A one-dimensional mixture of four Bose gases with contact repulsion

Spinless particles fill an infinite line, with ħ = 1, total density 1 and pair potentials λc δ(x − x′). We bound the ground-state energy per particle, E, at λ = 0.02, 0.1, 0.5 and 5.

Species | Density | Mass | c with A | c with B | c with C | c with D
A (boson) | 0.4 | 1 | 6 | 1 | 0 | 0
B (boson) | 0.1 | 1 | 1 | 4 | 3 | 2
C (boson) | 0.2 | 5 | 0 | 3 | 4 | 3
D (boson) | 0.3 | 1 | 0 | 2 | 3 | 3

Bounds on E and e(γ) are rounded outwards (lower ones down, upper ones up). Gaps come from the printed numbers.

A Lieb–Liniger gas of density n, inverse mass μ and coupling g has the energy density μn³e(γ)/2, with γ = g/(μn). Here e rises from γ at weak coupling to π²/3, and is enclosed from its integral equation, at the unrounded γ. The lowest state of any symmetry is bosonic, so this is a lower bound for any set of species that share μ and g. Split H into such pieces, where the μ's of those that hold a species add to at most its 1/mass, and the g's of those that hold a pair to at most its λc. The pieces' energies add to a lower bound.

λ | Piece | n | μ | g | γ | e(γ) ≥ | Energy
0.02 | BCD | 0.6 | 0.13 | 0.04 | 0.513 | 0.3738 | 0.005248
0.02 | AB | 0.5 | 0.2 | 0.02 | 0.200 | 0.1646 | 0.002058
0.02 | BC | 0.3 | 0.023 | 0.02 | 2.90 | 1.325 | 0.000411
0.02 | CD | 0.5 | 0.047 | 0.02 | 0.851 | 0.5639 | 0.001656
0.02 | A | 0.4 | 0.8 | 0.1 | 0.313 | 0.2446 | 0.006262
So E ≥ 0.01563.
0.1 | BCD | 0.6 | 0.176 | 0.2 | 1.89 | 1.012 | 0.01924
0.1 | AB | 0.5 | 0.21 | 0.1 | 0.952 | 0.6156 | 0.00808
0.1 | CD | 0.5 | 0.0238 | 0.036 | 3.03 | 1.358 | 0.00202
0.1 | A | 0.4 | 0.79 | 0.5 | 1.58 | 0.8953 | 0.02263
0.1 | B | 0.1 | 0.614 | 0.1 | 1.63 | 0.9135 | 0.00028
0.1 | C | 0.2 | 0.0002 | 0.164 | 4100 | 3.286 | 3×10⁻⁶
0.1 | D | 0.3 | 0.8002 | 0.064 | 0.267 | 0.2127 | 0.00230
So E ≥ 0.0545. Unused coupling: BC 0.1, CD 0.064.
0.5 | BCD | 0.6 | 0.2 | 0.67 | 5.58 | 1.859 | 0.0402
0.5 | AB | 0.5 | 0.25 | 0.5 | 4.00 | 1.584 | 0.0248
0.5 | BD | 0.4 | 0.41 | 0.33 | 2.01 | 1.054 | 0.0138
0.5 | A | 0.4 | 0.75 | 2.5 | 8.33 | 2.177 | 0.0522
0.5 | B | 0.1 | 0.14 | 0.5 | 35.7 | 2.951 | 0.0002
0.5 | D | 0.3 | 0.39 | 0.5 | 4.27 | 1.638 | 0.0086
So E ≥ 0.139. Unused coupling: BC 0.83, CC 1.33, CD 0.83.
5 | BCD | 0.6 | 0.2 | 5.7 | 47.5 | 3.029 | 0.0654
5 | AB | 0.5 | 0.46 | 5 | 21.7 | 2.763 | 0.0794
5 | BD | 0.4 | 0.34 | 4.3 | 31.6 | 2.911 | 0.0317
5 | A | 0.4 | 0.54 | 25 | 116 | 3.179 | 0.0549
5 | D | 0.3 | 0.46 | 5 | 36.2 | 2.955 | 0.0184
So E ≥ 0.249. Unused coupling: BB 5, BC 9.3, CC 14.3, CD 9.3.

From above, a group of species shares one Lieb–Liniger wavefunction, with μ averaged over its particles and g over its pairs. Groups that overlap are independent, and add the mean field λc n n′ for each two of their species. Separate domains divide the line; n is then the density inside one, and its energy is weighted by its share.

λ | Group | Domain (share) | n | μ | g | γ | e(γ) ≤ | Energy
0.02 | A | 1 (1) | 0.4 | 1 | 0.12 | 0.300 | 0.23608 | 0.007555
0.02 | BCD | 1 (1) | 0.6 | 11/15 | 107/1800 | 0.135 | 0.11521 | 0.009125
Mean field adds 0.000800, so E ≤ 0.01748.
0.1 | A | 1 (1) | 0.4 | 1 | 0.6 | 1.50 | 0.8624 | 0.02760
0.1 | BCD | 1 (1) | 0.6 | 11/15 | 107/360 | 0.676 | 0.4691 | 0.03715
Mean field adds 0.00400, so E ≤ 0.0688.
0.5 | A | 1 (1) | 0.4 | 1 | 3 | 7.50 | 2.097 | 0.0671
0.5 | BCD | 1 (1) | 0.6 | 11/15 | 107/72 | 3.38 | 1.447 | 0.1146
Mean field adds 0.0200, so E ≤ 0.202.
5 | A | 1 (0.84) | 10/21 | 1 | 30 | 63.0 | 3.091 | 0.1402
5 | CD | 1 (0.84) | 25/42 | 0.68 | 15.8 | 39.0 | 2.978 | 0.1794
5 | B | 2 (0.16) | 0.625 | 1 | 20 | 32.0 | 2.916 | 0.0570
So E ≤ 0.377.

Method | λ = 0.02 | λ = 0.1 | λ = 0.5 | λ = 5
E ≥, pieces of one species (0.04 s per λ) | 0.01088 | 0.0388 | 0.094 | 0.145
E ≥, pieces of up to two species (0.08 s) | 0.01424 | 0.0509 | 0.134 | 0.233
E ≥, pieces of up to three species (0.1 s) | 0.01563 | 0.0545 | 0.139 | 0.249
E ≥, pieces of up to four species (0.09 s) | 0.01563 | 0.0545 | 0.139 | 0.249
E ≤, all independent | 0.01769 | 0.0729 | 0.265 | 1.846
E ≤, one group | 0.01917 | 0.0848 | 0.319 | 1.035
E ≤, all apart | 0.03754 | 0.1531 | 0.483 | 1.089
E ≤, best grouping | 0.01748 | 0.0688 | 0.202 | 0.377
best gap/upper bound | 11% | 21% | 31% | 34%